Two strictly correlated electrons in a row of two model atoms

On a continuous line, the density ρ is a sum of normalized peaks, with weights 1.5 for exp(−3|x|) and 0.5 for exp(−2|x − 3|). Pairs at distance d repel with w = 1/d − 1/√(d² + 16). V is the least mean repulsion of any plan, a joint distribution of the two positions with density ρ.

Bounds on the repulsion are rounded outwards (lower ones down, upper ones up). Gaps come from the printed numbers.

Let N(x) be the mean number to the left of x. For falling, convex w, Seidl's plan is optimal (Colombo, De Pascale and Di Marino): draw t uniformly from (0, 1), and put the electrons where N(x) = t and t + 1. It keeps the count in every interval as steady as whole numbers allow. Here the electrons' territories meet at x = 0.13.

To bound its energy, cut t into K equal slices. Since w is convex, a pair's mean repulsion in a slice is at least w at its mean distance (Jensen), and at most the chord of w there, drawn across all distances that the positions' ranges allow (w at the least, if they are unbounded). For K = 5, with the chords from unrounded positions:
t | ranges of the positions | mean positions | repulsion ≥ | ≤
0 to 0.2 | −∞ to −0.44, 0.13 to 0.30 | −0.775, 0.212 | 0.770 | 1.490
0.2 to 0.4 | −0.44 to −0.21, 0.30 to 0.66 | −0.312, 0.453 | 1.061 | 1.259
0.4 to 0.6 | −0.21 to −0.07, 0.66 to 2.54 | −0.138, 1.529 | 0.369 | 0.671
0.6 to 0.8 | −0.07 to 0.02, 2.54 to 3.11 | −0.02, 2.87 | 0.143 | 0.148
0.8 to 1 | 0.02 to 0.13, 3.11 to ∞ | 0.08, 3.61 | 0.095 | 0.136

Averaging over the slices, with the last upper bound standing for V in gap/V:
K | V ≥ | V ≤ | gap/V | time
1 | 0.283 | no bound | – | 0.01 s
2 | 0.487 | 1.997 | 289% | <0.01 s
5 | 0.4876 | 0.7408 | 49% | 0.02 s
20 | 0.5185 | 0.5407 | 4.3% | 0.04 s
100 | 0.52136 | 0.52302 | 0.32% | 0.2 s
500 | 0.521573 | 0.521730 | 0.030% | 0.8 s

The dual certificate is the Kantorovich potential u, whose slope at x is the leftward force from the other electron when one is at x. With u(−∞) = 0, uncertified and from unrounded positions:
x | ρ | N(x) | the other | u′ | u
−1 | 0.11 | 0.037 | 0.2 | 0.726 | 0.634
−0.5 | 0.50 | 0.168 | 0.3 | 1.675 | 1.207
0 | 2.3 | 0.751 | 3.0 | 0.087 | 1.797
0.5 | 0.51 | 1.334 | −0.3 | −1.677 | 1.238
1 | 0.12 | 1.467 | −0.2 | −0.730 | 0.664
1.5 | 0.050 | 1.504 | −0.1 | −0.355 | 0.408
2 | 0.073 | 1.532 | −0.1 | −0.201 | 0.274
2.5 | 0.19 | 1.592 | −0.1 | −0.126 | 0.194
3 | 0.50 | 1.750 | 0.0 | −0.087 | 0.142
3.5 | 0.18 | 1.908 | 0.1 | −0.062 | 0.105
4 | 0.068 | 1.966 | 0.1 | −0.044 | 0.079
4.5 | 0.025 | 1.988 | 0.1 | −0.031 | 0.060

Moving the peaks, with their shapes fixed (K = 200):
centres | V ≥ | V ≤
0, 1.5 | 0.70501 | 0.70569
0, 2.25 | 0.58058 | 0.58119
0, 4.5 | 0.47498 | 0.47560
0, 6 | 0.45920 | 0.45990